Casimir bounds for Fe₁₅ as a sawtooth chain of 7 triangles

All 15 sites are Fe³⁺ (s = 5/2). H = Σ J Sᵢ·Sⱼ over 21 bonds (model values, cm⁻¹):
J = 20 on 1–2, 2–3, 3–4, 4–5, 5–6, 6–7, 7–8, 8–9, 9–10, 10–11, 11–12, 12–13, 13–14, 14–15
J = 10 on 1–3, 3–5, 5–7, 7–9, 9–11, 11–13, 13–15
Bound E₀, the lowest of its 4.7×10¹¹ energies, by splitting H into solvable pieces.

Bounds are rounded outwards (lower ones down, upper ones up). Gaps, the slack and its shares come from the printed numbers.

If H is a sum of pieces, E₀ is at least the sum of their lowest eigenvalues. S(A) sums the spins on the sites A, so S(A)² = Σ s(s+1) + 2Σ Sᵢ·Sⱼ. Two such spins of sizes a and b, coupled to c (written a ⊗ b → c), have S(A)·S(B) = [c(c+1) − a(a+1) − b(b+1)]/2. Images are under (1 15)(2 14)(3 13)(4 12)(5 11)(6 10)(7 9).

Minimizing each bond, E₀ ≥ −14×20×(5/2)×(5/2 + 1) − 7×10×(5/2)×(5/2 + 1) = −3062.5. That would need S₃·S(1,2,4,5) = −4×8.75 = −35, below its minimum −27.5.

A star is a site with some of its neighbours. A linear program shares the couplings among stars:
  5 S₃·S(1,2,4,5) ≥ −5×(5/2)×(10 + 1) = −137.5; likewise S₁₃·S(11,12,14,15)
  5 S₅·S(3,4,6,7) ≥ −5×(5/2)×(10 + 1) = −137.5; likewise S₁₁·S(9,10,12,13)
  5 S₇·S(5,6,8,9) ≥ −5×(5/2)×(10 + 1) = −137.5; likewise S₉·S(7,8,10,11)
  5 S₁·S(2,3) ≥ −5×(5/2)×(5 + 1) = −75; likewise S₁₅·S(13,14)
  15 S₂·S(1,3) ≥ −15×(5/2)×(5 + 1) = −225; likewise S₁₄·S(13,15)
  15 S₄·S(3,5) ≥ −15×(5/2)×(5 + 1) = −225; likewise S₁₂·S(11,13)
  15 S₆·S(5,7) ≥ −15×(5/2)×(5 + 1) = −225; likewise S₁₀·S(9,11)
  15 S₈·S(7,9) ≥ −15×(5/2)×(5 + 1) = −225
Pairs in several pieces get their full J: 15 + 5 = 20 on 1–2, 2–3, 3–4, 4–5, 5–6, 6–7, 7–8; 2×5 = 10 on 1–3, 3–5, 5–7, 7–9 (and pairs equivalent by symmetry). So E₀ ≥ −2×137.5 − 2×137.5 − 2×137.5 − 2×75 − 2×225 − 2×225 − 2×225 − 225 = −2550. No weights do better: ⟨Sᵢ·Sⱼ⟩ = −8.75 on 1–2, 3–4, 5–6, 10–11, 12–13, 14–15; −6.25 on 1–3, 2–3, 3–5, 4–5, 5–7, 6–7, 9–10, 9–11, 11–12, 11–13, 13–14, 13–15; −7.5 on 7–8, 7–9, 8–9 obeys all such inequalities at this energy. But it makes S(7,8,9)² = 26.25 + 2×(−3×7.5) = −18.75, below its minimum 0.75.

Adding triangles:
  5 S(1,2,3)² ≥ 5×(1/2)×(3/2) = 3.75; likewise S(13,14,15)²
  10 S₂·S(1,3) ≥ −10×(5/2)×(5 + 1) = −150; likewise S₁₄·S(13,15)
  5 S(3,4,5)² ≥ 5×(1/2)×(3/2) = 3.75; likewise S(11,12,13)²
  10 S₄·S(3,5) ≥ −10×(5/2)×(5 + 1) = −150; likewise S₁₂·S(11,13)
  5 S(5,6,7)² ≥ 5×(1/2)×(3/2) = 3.75; likewise S(9,10,11)²
  10 S₆·S(5,7) ≥ −10×(5/2)×(5 + 1) = −150; likewise S₁₀·S(9,11)
  5 S(7,8,9)² ≥ 5×(1/2)×(3/2) = 3.75
  10 S₈·S(7,9) ≥ −10×(5/2)×(5 + 1) = −150
Pairs in several pieces get their full J: 2×10 = 20 on 1–2, 2–3, 3–4, 4–5, 5–6, 6–7, 7–8 (and pairs equivalent by symmetry). Subtract the squares' s(s+1) terms, 105×8.75 = 918.75. So E₀ ≥ 2×3.75 − 2×150 + 2×3.75 − 2×150 + 2×3.75 − 2×150 + 3.75 − 150 − 918.75 = −1942.5.

S(A)², S(B)² and S(A)·S(B) commute, so mixed pieces are solvable too, bonded or not:
  20 S₂·S(1,3) + 5 S(1,3)² is least at 5/2 ⊗ 5 → 5/2: 20×(−15) + 5×30 = −150 [2 images]
  20 S₄·S(3,5) + 5 S(3,5)² is least at 5/2 ⊗ 5 → 5/2: 20×(−15) + 5×30 = −150 [2 images]
  20 S₆·S(5,7) + 5 S(5,7)² is least at 5/2 ⊗ 5 → 5/2: 20×(−15) + 5×30 = −150 [2 images]
  20 S₈·S(7,9) + 5 S(7,9)² is least at 5/2 ⊗ 5 → 5/2: 20×(−15) + 5×30 = −150
Subtract the squares' s(s+1) terms, 70×8.75 = 612.5. So E₀ ≥ −2×150 − 2×150 − 2×150 − 150 − 612.5 = −1662.5.

Any state's mean energy bounds E₀ from above. A collinear state with 2, 4, 6, 8, 10, 12, 14 down frustrates 1–3, 3–5, 5–7, 7–9, 9–11, 11–13, 13–15 and gives −14×125 + 7×62.5 = −1312.5. In a coupled state Sᵢ acts as gᵢS(A) (projection theorem), with g = 1 at first. Joining A to B adds the energy K times the product S(A)·S(B), where K = Σ J gᵢgⱼ over the bonds between them:
  Align S(13,15) to 5: g = 1/2, inner bonds 10×6.25 = 62.5.
  S₁ with S₂, 5/2 ⊗ 5/2 → 1: product (2 − 8.75 − 8.75)/2 = −7.75, K = 20, energy −155; g scales by 1/2 and 1/2.
  S(1,2) with S₃, 1 ⊗ 5/2 → 3/2: product (3.75 − 2 − 8.75)/2 = −3.5, K = 10×(1/2) + 20×(1/2) = 15, energy −52.5; g scales by (2 − 3.5)/3.75 = −2/5 and 7/5.
  S(1,2,3) with S₄, 3/2 ⊗ 5/2 → 1: product (2 − 3.75 − 8.75)/2 = −5.25, K = 20×(7/5) = 28, energy −147; g scales by (3.75 − 5.25)/2 = −3/4 and 7/4.
  S(1,2,3,4) with S₅, 1 ⊗ 5/2 → 3/2: product (3.75 − 2 − 8.75)/2 = −3.5, K = 10×(−21/20) + 20×(7/4) = 24.5, energy −85.75; g scales by (2 − 3.5)/3.75 = −2/5 and 7/5.
  S(1…5) with S₆, 3/2 ⊗ 5/2 → 1: product (2 − 3.75 − 8.75)/2 = −5.25, K = 20×(7/5) = 28, energy −147; g scales by (3.75 − 5.25)/2 = −3/4 and 7/4.
  S(13,15) with S₁₄, 5 ⊗ 5/2 → 5/2: product (8.75 − 30 − 8.75)/2 = −15, K = 2×20×(1/2) = 20, energy −300; g scales by (30 − 15)/8.75 = 12/7 and −5/7.
  S(1…6) with S₇, 1 ⊗ 5/2 → 3/2: product (3.75 − 2 − 8.75)/2 = −3.5, K = 10×(−21/20) + 20×(7/4) = 24.5, energy −85.75; g scales by (2 − 3.5)/3.75 = −2/5 and 7/5.
  S(1…7) with S₈, 3/2 ⊗ 5/2 → 1: product (2 − 3.75 − 8.75)/2 = −5.25, K = 20×(7/5) = 28, energy −147; g scales by (3.75 − 5.25)/2 = −3/4 and 7/4.
  S(1…8) with S₉, 1 ⊗ 5/2 → 3/2: product (3.75 − 2 − 8.75)/2 = −3.5, K = 10×(−21/20) + 20×(7/4) = 24.5, energy −85.75; g scales by (2 − 3.5)/3.75 = −2/5 and 7/5.
  S(1…9) with S₁₀, 3/2 ⊗ 5/2 → 1: product (2 − 3.75 − 8.75)/2 = −5.25, K = 20×(7/5) = 28, energy −147; g scales by (3.75 − 5.25)/2 = −3/4 and 7/4.
  S(1…10) with S₁₁, 1 ⊗ 5/2 → 3/2: product (3.75 − 2 − 8.75)/2 = −3.5, K = 10×(−21/20) + 20×(7/4) = 24.5, energy −85.75; g scales by (2 − 3.5)/3.75 = −2/5 and 7/5.
  S(1…11) with S(13,14,15), 3/2 ⊗ 5/2 → 4: product (20 − 3.75 − 8.75)/2 = 3.75, K = 10×(6/7)×(7/5) = 12, energy 45; g scales by (3.75 + 3.75)/20 = 3/8 and 5/8.
  S(1…11,13,14,15) with S₁₂, 4 ⊗ 5/2 → 3/2: product (3.75 − 20 − 8.75)/2 = −12.5, K = 20×(21/40) + 20×(15/28) = 297/14, energy −7425/28.
So E₀ ≤ 62.5 − 155 − 52.5 − 4×147 − 4×85.75 − 300 + 45 − 7425/28 = −44693/28, with S = 3/2.

method | certified E₀ | relative gap to −1652.1
21 bonds | ≥ −3062.5 | 85%
+ 75 stars | ≥ −2550.0 | 54%
+ 7 triangles | ≥ −1942.5 | 18%
7 pieces as above | ≥ −1662.5 | 0.63%
SDP, ⟨O†O⟩ ≥ 0 for O linear in the spins (56 moments, <0.1 s) | ≥ −1837.6 | 11%
SDP, O quadratic (2877 moments, 11 s) | ≥ −1664.2 | 0.73%
collinear | ≤ −1312.5 | 21%
coupled | ≤ −1596.1 | 3.4%
matrix-product state (80 multiplets kept, S = 5/2, 4 s) | ≤ −1652.1 | 0

Uncertified ⟨Sᵢ·Sⱼ⟩, averaged over images, in the matrix-product state (coupled state in brackets): −7.38 (−7.63) on 1–2, 4.96 (2.25) on 1–3, −6.93 (−4.63) on 2–3, −7.15 (−7.02) on 3–4, 4.68 (4.09) on 3–5, −6.98 (−6.34) on 4–5, −7.08 (−6.74) on 5–6, 4.61 (3.68) on 5–7, −7.01 (−6.74) on 6–7, −7.04 (−6.74) on 7–8, 4.60 (3.68) on 7–9. The last split's slack, −1652.1 + 1662.5 = 10.4, divides among its pieces by how far their means in that state (from unrounded correlations) exceed their minima:
piece | mean | minimum | share with images
20 S₆·S(5,7) + 5 S(5,7)² | −148.21 | −150 | 34%
20 S₄·S(3,5) + 5 S(3,5)² | −148.37 | −150 | 31%
20 S₈·S(7,9) + 5 S(7,9)² | −148.17 | −150 | 18%
20 S₂·S(1,3) + 5 S(1,3)² | −149.15 | −150 | 16%
Rounding makes the shares total 99%.